Is there a gap in a chain that penalizes one entangled pair state?

Each site of an infinite chain has the states |0⟩, |1⟩, |2⟩, and H = Σhᵢ, where hᵢ acts on 2 consecutive sites as P₁, the projector on
P₁: 2|02⟩ − 2|11⟩ − 3|20⟩
Bound Δ, the infimum of the positive spectrum over all finite defects and domain walls between zero-energy states.

All bounds are rounded outwards (lower ones down, upper ones up). The percentage after “at least” comes from the printed bounds, and is rounded down.

The moves conserve the count N(1) + 2N(2). Up to period 3, the repeating patterns on which no term acts are 0, 2, 01, 12, 001 and 122.

Upper bounds. H maps a finite defect in such patterns only to other shapes and positions of it, and any positive level among these is at least Δ (z is the Bloch phase per step, tried at ±1). A search of hundreds of defects for low levels gave these examples:
- …0101 1 1010…, …1010 2 0101…, …1010 02 1010… and …0101 20 0101… form a closed class, which travels in steps of 2. On it 17H = [[8,6−4z⁻¹,−4,6], [6−4z,13,−6,−6z], [−4,−6,4,0], [6,−6z⁻¹,0,9]]. At z = −1 there are 2 zero modes, and the next level is 7/17.
- …000 2 000… and …000 11 000… form a closed class, which travels in steps of 1. On it 17H = [[13−6z−6z⁻¹,−4+6z⁻¹], [−4+6z,4]]. At z = 1 there is 1 zero mode, and the next level is 5/17.

On 3 sites, h₁+h₂ splits the strings on which it acts into connected classes:
002 011 020 110 200 (and 1 more with this spectrum): [[4,−4,−6,0,0], [−4,4,6,0,0], [−6,6,13,−4,−6], [0,0,−4,4,6], [0,0,−6,6,9]]/17, eigenvalues 0 (×3), 11/17, 23/17
021 102 111 120 201: [[4,0,−4,0,−6], [0,4,−4,−6,0], [−4,−4,8,6,6], [0,−6,6,9,0], [−6,0,6,0,9]]/17, eigenvalues 0 (×3), 13/17, 21/17

Lower bounds. Let εₘ be the least nonzero level of m consecutive terms with open ends. Terms more than 1 apart commute, so their products are ≥ 0, and ‖h‖ ≤ 1. Squaring the block and adding its translates, as Knabe did, then gives Δ ≥ (mεₘ − 1)/(m − 1). A semidefinite program also finds a γ for which H² − γH splits into positive m-term pieces and positive distant products, so Δ ≥ γ.
m | largest matrix | εₘ ≥ | in the class of | Knabe | unknowns in the program | γ | seconds
2 | 5 | 11/17 | 002 | 5/17 | 1 | 5/17 | <0.01
3 | 15 | 0.5008 | 0002 | 0.2512 | – | not run | <0.01
4 | 29 | 0.4289 | 00002 | 0.238 | – | not run | 0.01
5 | 87 | 0.3886 | 000002 | 0.235 | – | not run | 0.03
6 | 181 | 0.3640 | 0000002 | 0.2368 | – | not run | 0.1

A short certificate, checked exactly, is M = {h₁,h₂} + (6/17)h₁ + (6/17)h₂ ≥ 0, with h² = h. The anticommutators have total weight 1 at distance 1, as in H², and farther terms commute and have products ≥ 0. So the translates of M add up to at most H² − (5/17)H, and Δ ≥ 5/17. On each class of connected states on which a term acts, M is
002 011 020 110 200 (and 1 more with this spectrum): [[24,−24,−60,24,36], [−24,24,60,−24,−36], [−60,60,150,−60,−90], [24,−24,−60,24,36], [36,−36,−90,36,54]]/289, eigenvalues 0 (×4), 276/289
021 102 111 120 201: [[24,16,−40,−24,−36], [16,24,−40,−36,−24], [−40,−40,80,60,60], [−24,−36,60,54,36], [−36,−24,60,36,54]]/289, eigenvalues 0 (×3), 26/289, 210/289

The certificate meets the last defect's level, so Δ = 5/17 exactly. The level ε₆ exceeds Δ by at least 23%.